Temple's bound for H₈⁷⁺ as a piece of the face-centred cubic lattice

Nuclei 1–8, each of charge 1, are fixed at (0,1,2), (1,1,1), (1,2,0), (1,3,1), (2,0,1), (2,1,2), (2,2,1) and (3,2,2), in units of 2/√2. An electron in ℝ³, at distances r₁, …, r₈ from them, has H = −½Δ − 1/r₁ − … − 1/r₈ in atomic units. We enclose its ground energy E from a trial function's mean ⟨H⟩ and variance σ².

Bounds are rounded outwards (lower ones down, upper ones up), and gaps come from the printed numbers. Each basis's ⟨H⟩ and Eckart's numerator are rounded up, and ρ and Eckart's denominator down.

The point group is C₁, and no two sites are equivalent. The distances, which the sums use unrounded, are
site | to 1 | to 2 | to 3 | to 4 | to 5 | to 6 | to 7 | to 8 | others' charge/distance, summed | ⟨H⟩ in its 1s orbital
1 | 0 | 2 | 3.46 | 3.46 | 3.46 | 2.83 | 3.46 | 4.47 | 2.23 | −2.69
2 | 2 | 0 | 2 | 2.83 | 2 | 2 | 2 | 3.46 | 3.14 | −3.50
3 | 3.46 | 2 | 0 | 2 | 3.46 | 3.46 | 2 | 4 | 2.62 | −3.03
4 | 3.46 | 2.83 | 2 | 0 | 4.47 | 3.46 | 2 | 3.46 | 2.44 | −2.88
5 | 3.46 | 2 | 3.46 | 4.47 | 0 | 2 | 2.83 | 3.46 | 2.44 | −2.88
6 | 2.83 | 2 | 3.46 | 3.46 | 2 | 0 | 2 | 2 | 2.93 | −3.31
7 | 3.46 | 2 | 2 | 2 | 2.83 | 2 | 0 | 2 | 3.14 | −3.50
8 | 4.47 | 3.46 | 4 | 3.46 | 3.46 | 2 | 2 | 0 | 2.34 | −2.78

If ρ is at most the next level, then ⟨(H−E)(H−ρ)⟩ ≥ 0, so E ≥ ⟨H⟩ − σ²/(ρ − ⟨H⟩) once ⟨H⟩ < ρ. Birman–Schwinger with N Sturmian shells on each of the 8 sites and a bounded tail certifies these floors under the first three levels:
N | lowest | second | third | time
2 | −5.66 | −5.60 | −5.58 | 60 ms
4 | −3.99 | −3.51 | −3.46 | 0.1 s
6 | −3.90 | −3.31 | −3.26 | 1.0 s
7 | −3.884 | −3.292 | −3.243 | 2.8 s
So take ρ = −3.3.

As a first trial function u, add up
−e^(−0.15r₁²) + e^(−1.2r₁²);
3e^(−0.15r₂²) + 10e^(−1.2r₂²);
−e^(−0.15r₃²) + 3e^(−1.2r₃²);
2e^(−1.2r₄²);
−e^(−0.15r₅²) + 2e^(−1.2r₅²);
e^(−0.15r₆²) + 6e^(−1.2r₆²);
2e^(−0.15r₇²) + 10e^(−1.2r₇²);
−e^(−0.15r₈²) + 2e^(−1.2r₈²).
With T = −½Δ and V = T − H, normalized u has ⟨T⟩ = 0.651, ⟨V⟩ = 4.393, ‖Tu‖² = 1.407, 2⟨Tu,Vu⟩ = 7.285 and ⟨V²⟩ = 20.707. So ⟨H⟩ is in [−3.742, −3.741] and σ² = ‖Hu‖² − ⟨H⟩² ≈ 1.407 − 7.285 + 20.707 − 14.001, from unrounded integrals, is at most 0.829, which gives E ≥ −3.742 − 0.829/0.441 ≥ −5.63.

Now give each site Gaussians with exponents 0.03×2.5ʲ, j = 0–31 for s, 1–10 for p, 1–6 for d and 2–4 for f; the interval integrals take 70 s. Temple uses the Ritz vector, and Lehmann's bound is Temple's maximized over the basis, which grows in j or in angular momentum, whichever gives the smaller σ². The split is the percentage of σ² within 0.1 of a site, from 0.1 to 1, and beyond 1 (uncertified).
basis | size | ⟨H⟩ | σ² ≤ | split | Temple | Lehmann | its gap/(−E)
s, j≤3 | 32 | −3.774 | 0.615 | 31/51/18 | −5.08 | −5.01 | 32%
s, j≤6 | 56 | −3.822 | 0.389 | 62/22/16 | −4.57 | −4.50 | 18%
s, j≤10 | 88 | −3.824 | 0.167 | 33/30/37 | −4.15 | −4.12 | 7.6%
sp, j≤10 | 328 | −3.8712 | 0.0554 | 89/7/4 | −3.969 | −3.964 | 2.4%
sp, j≤15 | 368 | −3.8712 | 0.0112 | 51/30/19 | −3.891 | −3.888 | 0.43%
spd, j≤15 | 608 | −3.87199 | 0.00572 | 94/3/3 | −3.8820 | −3.8816 | 0.25%
spd, j≤20 | 648 | −3.87199 | 0.000931 | 61/22/17 | −3.8737 | −3.8735 | 0.039%
spd, j≤25 | 688 | −3.871998 | 0.000469 | 23/43/34 | −3.87282 | −3.87260 | 0.016%
spdf, j≤25 | 856 | −3.872026 | 9.00×10⁻⁵ | 66/20/14 | −3.87219 | −3.87217 | 0.0037%
spdf, j≤31 | 904 | −3.8720264 | 3.88×10⁻⁵ | 22/47/31 | −3.872095 | −3.872079 | 0.0014%
In the last row Temple's bound is 3.88×10⁻⁵/0.572 ≈ 6.8×10⁻⁵ under ⟨H⟩, and beats the Sturmian floor −3.884.

Raising the top exponent from 27940 to 2.7×10⁶ divides σ² by 6.1 and lifts Temple's bound by 0.0083, while the unrounded ⟨H⟩ moves by 8×10⁻⁹. A missing cusp costs variance in proportion to (charge × ψ)² at the site. The best ψ has |ψ| = 0.059 at {1}, |ψ| = 0.42 at {2}, |ψ| = 0.16 at {3}, |ψ| = 0.10 at {4}, |ψ| = 0.12 at {5}, |ψ| = 0.29 at {6}, |ψ| = 0.42 at {7} and |ψ| = 0.083 at {8}, which, counting every site, predicts shares of 1%, 36%, 5%, 2%, 3%, 17%, 35% and 1% (rounded to total 100%); within 0.1 of the sites, the row spd, j≤15 has 1%, 35%, 5%, 2%, 3%, 17%, 36% and 1%.

Leaving out some of the 904 functions moves the two unrounded bounds as follows:
left out | ⟨H⟩ rises by | Lehmann falls by
j>10 | 6.6×10⁻⁶ | 0.085
exponents up to 0.075 | 2.7×10⁻⁸ | 5.0×10⁻⁷
p | 0.00087 | 0.016
d | 0.00037 | 0.0037
f | 2.8×10⁻⁵ | 0.00043
those on {1} | 0.00028 | 0.0028
those on {2} | 0.010 | 0.041
those on {3} | 0.0016 | 0.0062
those on {4} | 0.00073 | 0.0031
those on {5} | 0.00095 | 0.0049
those on {6} | 0.0049 | 0.014
those on {7} | 0.012 | 0.033
those on {8} | 0.00054 | 0.0042

The second level's floor from N = 2, −5.60, is under E itself and can't serve as ρ. With ρ = −3.51 from N = 4, Temple's last gap would be 0.00011 in place of 6.8×10⁻⁵. Lehmann's method with two levels under ρ = −3.25 gives E ≥ −3.872076. Its floor for the second level, with the second Ritz value, puts that level in [−3.2723, −3.2706], which is [0.5997, 0.6015] above E. By Eckart's inequality, at most (⟨H⟩ − E)/(ρ − E) ≤ 5.0×10⁻⁵/0.572 ≤ 8.8×10⁻⁵ of the last Ritz vector's squared norm lies outside the true state. Altogether −3.872076 ≤ E ≤ −3.8720264.